A Robin wall in a linear-plus-quartic potential

(a) A particle on x > 0, with ψ′(0) = −3ψ(0), has H = −d²/dx² + V with V = 4x⁴ − x/2 (ħ²/2m = 1). Enclose its lowest energy E₀.
(b) As in (a), with V = 4x⁴ − 2x.
(c) As in (a), with V = 4x⁴ − 9x.

Bounds are rounded outwards (lower ones down, upper ones up). Gaps and percentages come from the rounded numbers as printed.

(a) The energy is ∫(ψ′² + Vψ²) − 3ψ(0)². Completing the square with any W gives ∫((ψ′ + Wψ)² + Uψ²), with U = V + W′ − W², plus a boundary term. The boundary term is (W(0) − 3)ψ(0)², so W(0) = 3 gives E₀ ≥ inf U.

For W = 3, U = 4x⁴ − x/2 − 9, and
  U + 73/8 = 4x⁴ − x/2 + 1/8 = (x − 1/3)²(4x² + 8x/3 + 19/18) + (5/18)(x − 1/6)² ≥ 0
so E₀ ≥ −73/8 = −9.125.

With W = 3 + ax, inf U is largest near a = −0.0711. For W = 3 − x/20, U = 4x⁴ − x/2 − 1/20 − (x²/400 − 3x/10 + 9), and
  U + 4543/500 = 4x⁴ − x²/400 − x/5 + 9/250 = 4(x² − 1/20)² + (5/13)(x − 13/50)² + 67x²/5200 ≥ 0
so E₀ ≥ −4543/500 = −9.086.

With W = 3 + ax + bx², inf U is largest near a = −0.0587 and b = 0.221. For W = 3 − 3x/50 + x²/5, U = 4x⁴ − x/2 + 2x/5 − 3/50 − (x⁴/25 − 3x³/125 + 3009x²/2500 − 9x/25 + 9), and
  U + 145/16 = x(x − 1/3)²(99x/25 + 333/125) + (81/625)(x − 5/36)² + 7x²/2500 ≥ 0
so E₀ ≥ −145/16 = −9.0625.

Upper bound. In this form of the energy a trial state needs no condition at 0. Take ψ = (1 + x/2)φ with φ = e^(−7x/2), so that ψ′/φ = −7x/4 − 3. Averaging over the normalized φ², ⟨xⁿ⁺¹⟩/⟨xⁿ⟩ = (n + 1)/7, so ⟨x⟩ = 1/7, ⟨x²⟩ = 2/49, ⟨x³⟩ = 6/343, ⟨x⁴⟩ = 24/2401, ⟨x⁵⟩ = 120/16807 and ⟨x⁶⟩ = 720/117649. Then
  norm = ⟨x²/4 + x + 1⟩ = 1/98 + 1/7 + 1 = 113/98
  kinetic = ⟨49x²/16 + 21x/2 + 9⟩ = 1/8 + 3/2 + 9 = 85/8
  potential = ⟨x⁶ + 4x⁵ + 4x⁴ − x³/8 − x²/2 − x/2⟩ = 720/117649 + 480/16807 + 96/2401 − 3/1372 − 1/49 − 1/14 = −9111/470596
Also ψ(0)²/∫φ² = 7, so E₀ ≤ (85/8 − 9111/470596 − 21)/(113/98) < −9.0145.

So −9.0625 ≤ E₀ ≤ −9.0145, a gap of 49% of the height above the sum of min V and the bare contact level (0.0974). Numerically (uncertified) E₀ ≈ −9.02067. On the same scale the lower bounds −9.1250, −9.0860 and −9.0625 miss it by 107%, 67% and 43%, and the upper by 6.3%.

(b) The boundary term is (W(0) − 3)ψ(0)², so W(0) = 3 gives E₀ ≥ inf U.

For W = 3, U = 4x⁴ − 2x − 9, and
  U + 39/4 = 4x⁴ − 2x + 3/4 = (x − 1/2)²(4x² + 4x + 3) ≥ 0
so E₀ ≥ −39/4 = −9.75.

With W = 3 + ax, inf U is largest near a = −0.326. For W = 3 − x/3, U = 4x⁴ − 2x − 1/3 − (x²/9 − 2x + 9), and
  U + 8401/900 = 4x⁴ − x²/9 + 1/900 = 4(x² − 1/60)² + x²/45 ≥ 0
so E₀ ≥ −8401/900 > −9.335.

With W = 3 + ax + bx², inf U is largest near a = −0.312 and b = 0.232. For W = 3 − 5x/16 + x²/4, U = 4x⁴ − 2x + x/2 − 5/16 − (x⁴/16 − 5x³/32 + 409x²/256 − 15x/8 + 9), and
  U + 149/16 = 63x⁴/16 + 5x³/32 − 409x²/256 + 3x/8 = (63/16)x²(x − 1/3)² + (89/32)x(x − 521/1424)² + 1967x/729088 ≥ 0
so E₀ ≥ −149/16 > −9.313.

Upper bound. Take ψ = φ = e^(−3x), so that ψ′/φ = −3. Averaging over the normalized φ², ⟨xⁿ⁺¹⟩/⟨xⁿ⟩ = (n + 1)/6, so ⟨x⟩ = 1/6 and ⟨x⁴⟩ = 1/54. Then
  kinetic = 9
  potential = ⟨4x⁴ − 2x⟩ = 2/27 − 1/3 = −7/27
Also ψ(0)²/∫φ² = 6, so E₀ ≤ (9 − 7/27 − 18) = −250/27 < −9.259.

So −9.313 ≤ E₀ ≤ −9.259, a gap of 11% of the height above the sum of min V and the bare contact level (0.483). Numerically (uncertified) E₀ ≈ −9.2672. On the same scale the lower bounds −9.750, −9.335 and −9.313 miss it by 100%, 14% and 9.5%, and the upper by 1.7%.

(c) The boundary term is (W(0) − 3)ψ(0)², so W(0) = 3 gives E₀ ≥ inf U.

For W = 3, U = 4x⁴ − 9x − 9, and
  U + 73/5 = 4x⁴ − 9x + 28/5 = 4(x² − 2/3)² + (16/3)(x − 27/32)² + 73/2880 ≥ 0
so E₀ ≥ −73/5 = −14.6.

With W = 3 + ax, inf U is largest near a = −1.64. For W = 3 − 13x/8, U = 4x⁴ − 9x − 13/8 − (169x²/64 − 39x/4 + 9), and
  U + 427/40 = 4x⁴ − 169x²/64 + 3x/4 + 1/20 = x(x − 1/2)²(4x + 4) + (5/16)(x − 2/5)² + 3x²/64 ≥ 0
so E₀ ≥ −427/40 = −10.675.

Upper bound. Take ψ = φ = e^(−8x/3), so that ψ′/φ = −8/3. Averaging over the normalized φ², ⟨xⁿ⁺¹⟩/⟨xⁿ⟩ = 3(n + 1)/16, so ⟨x⟩ = 3/16 and ⟨x⁴⟩ = 243/8192. Then
  kinetic = 64/9
  potential = ⟨4x⁴ − 9x⟩ = 243/2048 − 27/16 = −3213/2048
Also ψ(0)²/∫φ² = 16/3, so E₀ ≤ (64/9 − 3213/2048 − 16) < −10.457.

So −10.675 ≤ E₀ ≤ −10.457, a gap of 5.4% of the height above the sum of min V and the bare contact level (4.06). Numerically (uncertified) E₀ ≈ −10.5077. On the same scale the lower bounds −14.600 and −10.675 miss it by 101% and 4.1%, and the upper by 1.2%.